A Delsarte–Yudin test of 10 mutually unbiased bases in dimension 11 as a ground state of 1/(r² + 1)² on ℂP¹⁰

N = 110 pure states of a system with 11 levels act as classical particles. Unit vectors x and y have the distance r = √(1 − |⟨x,y⟩|²). The energy E sums 1/(r² + 1)² over all 5995 pairs, and E₀ is its minimum. The candidate is 10 of the 12 mutually unbiased bases that are known to exist here.

Bounds are rounded outwards (lower ones down, upper ones up). Unlike other decimals, differences from a bound (also as percentages) use its printed value.

A vector is orthogonal to the 10 others of its basis, and has squared overlap 1/11 with the 99 in other bases.

With t = |⟨x,y⟩|², a pair has f(t) = 1/(2 − t)². The zonal polynomials of ℂP¹⁰ are P₁ = (11t − 1)/10, P₂ = (78t² − 24t + 1)/55, P₃ = (455t³ − 273t² + 39t − 1)/220, … Decimals are calculated from unrounded values, and then rounded.
t | partners n | f | P₁ | P₂ | P₃
0 | 10 | 1/4 | −1/10 | 1/55 | −1/220
1/11 | 99 | 121/441 | 0 | −13/1331 | 42/14641
So E/N = ½ Σ n f = 2907/196. The candidate's structure factors S_k = 1 + Σ n P_k are S₁ = 0, S₂ = 26/121, S₃ = 3297/2662, so it's a 1-design. Any configuration's S_k are sums of squares, and for h = Σ c_k P_k,
2E/N = 110c₀ − h(1) + Σ n (f − h) + Σ_(k≥1) c_k S_k.
A bound needs h ≤ f and c₁, c₂, … ≥ 0.

Interpolating f at its own 0, 1/11, 1/11 gives Newton coefficients 1/4, 473/1764, 7865/37044, and h = 61309/222264 + (2645/9261) P₁ + (33275/222264) P₂. It proves E₀/N ≥ 14.81554, and misses the candidate by (c₂S₂)/2 ≈ 0.0161.

With S₁ = 0 the 109 partners have the mean t = 9/109, so Jensen's inequality suggests a tangent nearby. At t = 1/12, f = 144/529 and f′ = 3456/12167, so the tangent is h = 36720/133837 + (34560/133837) P₁. The slack f − h = (144/12167)(t − 1/12)²(71 − 24t)/(2 − t)² is nonnegative on [0, 1). Hence E₀/N ≥ (110c₀ − h(1))/2 = (110 × 36720/133837 − 6480/12167)/2, and
14.82370 ≤ E₀/N ≤ 14.83164.

These bounds differ by 0.00794, which is 3.7% of the 0.216 saved over random positions. Of the slack, 92.0% comes from t = 0 and 8.0% from t = 1/11. The best of 15 numerical descents stops 0.00012 per particle above the candidate, so its optimality is left open here.